The saturation field of the spin-3/2 Heisenberg bond-alternating chain with biquadratic and bicubic exchange

Each cell n ∈ ℤ has spins aₙ and bₙ of length 3/2 (ħ = 1), and

H = H₀ − h Sᶻ_total, with H₀ = Σₙ [aₙ·bₙ + 2 bₙ·aₙ₊₁ − 0.1 (aₙ·bₙ)² − 0.2 (bₙ·aₙ₊₁)² + 0.02 (aₙ·bₙ)³].

Bracket h_sat, the least h at which the polarized state is a ground state.

Bounds and percentage ranges are rounded outwards (lower ends down, upper ends up). Excesses come from the printed numbers.

The polarized state has ⟨H₀⟩ = 9/4 + 2 × 9/4 − 0.1 × 81/16 − 0.2 × 81/16 + 0.02 × 729/64 = 17469/3200 per cell. A magnon (one spin lowered by a step) of momentum k costs an eigenvalue of h + T, where the Hermitian matrix T has

T_aa = −6309/1600, T_bb = −6309/1600, T_ab = 2229/1600 + 2.55 e^(−ik).

With u = cos k, det(h + T) = h² − (6309/800)h − (113679/16000)u + 113679/16000. This is h(h − 6309/800) at k = 0 and (h − 5.1)(h − 2229/800) at k = π. Over all k, the largest root in h occurs at k = 0. Below it a magnon lowers the energy, so h_sat ≥ h₁ = 7.88625.

N magnons that change H₀ by E prove h_sat ≥ −E/N. A site named twice is lowered twice. On Bloch sums of the magnon pairs a₁a₁, a₁b₁, b₁b₁ and b₁a₂ with momentum 0, H₀ changes by [[−8.86125, 1.17875√3, −0.975, 2.1√3], [1.17875√3, −7.4575, 1.17875√3, 0], [−0.975, 1.17875√3, −8.86125, 2.1√3], [2.1√3, 0, 2.1√3, −6.98625]], with lowest level at most −14.5254, so h_sat ≥ 7.2627, not yet above h₁. Each row below limits the span from the first magnon to the last, in sites ordered a₁, b₁, a₂, …, which cramps the larger N.

N | greatest span | states | momentum | mean span | h_sat ≥ | above h₁?
2 | 48 | 98 | 0 | 2.6 | 7.9460 | yes
3 | 24 | 650 | 0 | 7.5 | 7.9424 | yes
4 | 12 | 908 | 0 | 7.0 | 7.9151 | yes
5 | 8 | 956 | 0 | 5.8 | 7.7581 | no
6 | 6 | 784 | 0 | 4.9 | 7.3688 | no

The two magnons favour b₁a₂ (13%), a₁b₁ (11%) and a₁a₁ (11%), with the rest spread over other configurations. A matrix-product state of bond dimension 16 has ⟨H₀⟩ ≤ 1.74497 and ⟨Sᶻ⟩ ≥ 2.53335 per cell, which gives h_sat ≥ (17469/3200 − 1.74497)/(3 − 2.53335) ≥ 7.9590.

From above, H is the sum of the translates of

K = a₁·b₁ + 2 b₁·a₂ − (1/10) (a₁·b₁)² − (1/5) (b₁·a₂)² + (1/50) (a₁·b₁)³ − h[(1/2) (aᶻ₁ + aᶻ₂) + bᶻ₁],

whose polarized state lies below all its states with 1, 2, 3 and 4 magnons beyond h ≈ 8.477, 8.764, 8.159 and 7.111 respectively (no larger number needs more than the highest of these), so h_sat ≤ 8.764. Longer runs of sites, and added terms that cancel between translates, give these upper bounds:

best cluster tried of each length | equal shares | best terms added | excess over 7.9590 | time
a₁b₁a₂ | 8.764 | 8.111 | 1.9% | 0.1 s
b₁…a₃ | 9.509 | 8.063 | 1.3% | 0.3 s
a₁…a₃ | 9.313 | 8.034 | 0.94% | 2 s

So 7.9590 ≤ h_sat ≤ 8.034, which exceeds h₁ by 0.92 to 1.88%. The lower bound comes from the matrix-product state, and the upper from the row a₁…a₃, by separate certificates that are not printed.

With coupling g on (aₙ·bₙ)³, and 2, 3 and 4 magnons kept within spans of only 32, 16 and 10 sites, which can understate or hide their binding:

g | h₁ | reached at | from 2 to 4 magnons | best upper bound on a₁…a₃
0.01 | 12429/1600 ≈ 7.7681 | k = 0 | 7.8156 (N = 2) | 7.8946
0.03 | 12807/1600 ≈ 8.0044 | k = 0 | 8.0772 (N = 2) | 8.1730
0.04 | 8.1225 | k = 0 | 8.2091 (N = 2) | 8.3124
0.06 | 8.35875 | k = 0 | 8.4780 (N = 3) | 8.5917
0.08 | 8.595 | k = 0 | 8.7583 (N = 3) | 8.8717